Sums of squares for a spin-½ chain with XX, YY and Z terms

Each site n ∈ ℤ has a spin ½, with Pauli matrices Xₙ, Yₙ, Zₙ, and

H = Σₙ [−XₙXₙ₊₁ + YₙYₙ₊₁ − 0.5 Zₙ].

Bound the ground-state energy per site, e, by writing H as a constant plus squares.

Bounds are rounded outwards (lower ones down, upper ones up), but values after ≈ are rounded to the nearest. Gaps come from the printed numbers.

Term by term, e ≥ −2.5. Anticommuting terms do better: (−X₁X₂ + Y₂Y₃ − 0.5Z₂)² = 2.25, so e ≥ −1.5.

A square A†A has a nonnegative mean, and a Pauli string's lies in [−1, 1]. Write ≃ for equality once summed over translates.
A = 8 − 2Z₃ − 2X₁X₂ + 5Y₂Y₃ − 4X₃X₄ has A†A = 113 − 32Z₃ − 32X₁X₂ + 80Y₂Y₃ − 64X₃X₄ + 8X₁X₂Z₃ + 16X₁X₂X₃X₄ ≃ 113 − 32Z₁ − 96X₁X₂ + 80Y₁Y₂ + 8X₁X₂Z₃ + 16X₁X₂X₃X₄.
B = 2 + 2Z₄ + 8iY₁X₂ − 8X₂X₃ − 11iY₂X₃ + 4X₄X₅ − 12iY₁X₃ has B†B = 417 − 176Z₂ + 8Z₄ + 264Y₁Y₂ − 224X₂X₃ + 16X₄X₅ − 32X₂X₃Z₄ − 64X₂X₃X₄X₅ ≃ 417 − 168Z₁ − 208X₁X₂ + 264Y₁Y₂ − 32X₁X₂Z₃ − 64X₁X₂X₃X₄.
The summand of H is then ≃ (1/148) A†A + (1/592) B†B − 869/592 + (1/74) Y₁Y₂, so e ≥ −869/592 − 1/74 = −877/592 ≈ −1.4814.

Matrix-product states of bond dimension χ give e ≤ −1.384 (χ = 2) and −1.402 (χ = 4 to 32). From its unrounded means, the best has ⟨A†A⟩ = 4.6 and ⟨B†B⟩ = 25. With their weights these contribute 0.031 + 0.042 = 0.073 to its excess of about 0.079 over −877/592, and the leftover strings the rest. The best product state found has −1.063, which puts the correlation energy at about 0.339. Gaps to −1.402 below are fractions of that.

A semidefinite program finds the best squares built from all strings, of limited length, in a window of sites, with leftover terms of H bounded by their size:

most factors | most sites spanned | window | strings | e ≥ | gap | time
1 | 1 | 4 | 13 | −2.00001 | 176% | 0.01 s
1 | 1 | 12 | 37 | −2.00001 | 176% | 0.02 s
2 | 2 | 4 | 40 | −1.50001 | 29% | 0.01 s
2 | 2 | 10 | 112 | −1.430 | 8.3% | 0.09 s
2 | 3 | 6 | 100 | −1.435 | 9.7% | 0.07 s
3 | 3 | 4 | 112 | −1.50001 | 29% | 0.06 s
3 | 3 | 6 | 208 | −1.433 | 9.1% | 0.4 s
2 | 3 | 10 | 184 | −1.418 | 4.7% | 0.4 s
3 | 3 | 8 | 304 | −1.415 | 3.8% | 3 s
3 | 4 | 6 | 397 | −1.433 | 9.1% | 2 s

So −1.415 ≤ e ≤ −1.402. The lower bound comes from the row (3, 3, 8), by a separate certificate that is not printed. The row (2, 3, 10) falls from −1.418 to −1.422 when the squares may not use Yₙ anywhere, −1.422 without Xₙ, −1.421 without YₙYₙ₊₁, −1.421 without XₙXₙ₊₁, −1.421 without Zₙ, −1.420 without XₙYₙ₊₁, −1.420 without YₙXₙ₊₁ and −1.419 without the identity. Other strings, which it uses no more than these, were not tested.

uncertified mean | best row's optimum | trial state
XₙXₙ₊₁ | 0.606 | 0.592
YₙYₙ₊₁ | −0.606 | −0.592
Zₙ | 0.404 | 0.437
XₙXₙ₊₁Zₙ₊₂ | 0.306 | 0.342
XₙXₙ₊₁Xₙ₊₂Xₙ₊₃ | 0.490 | 0.440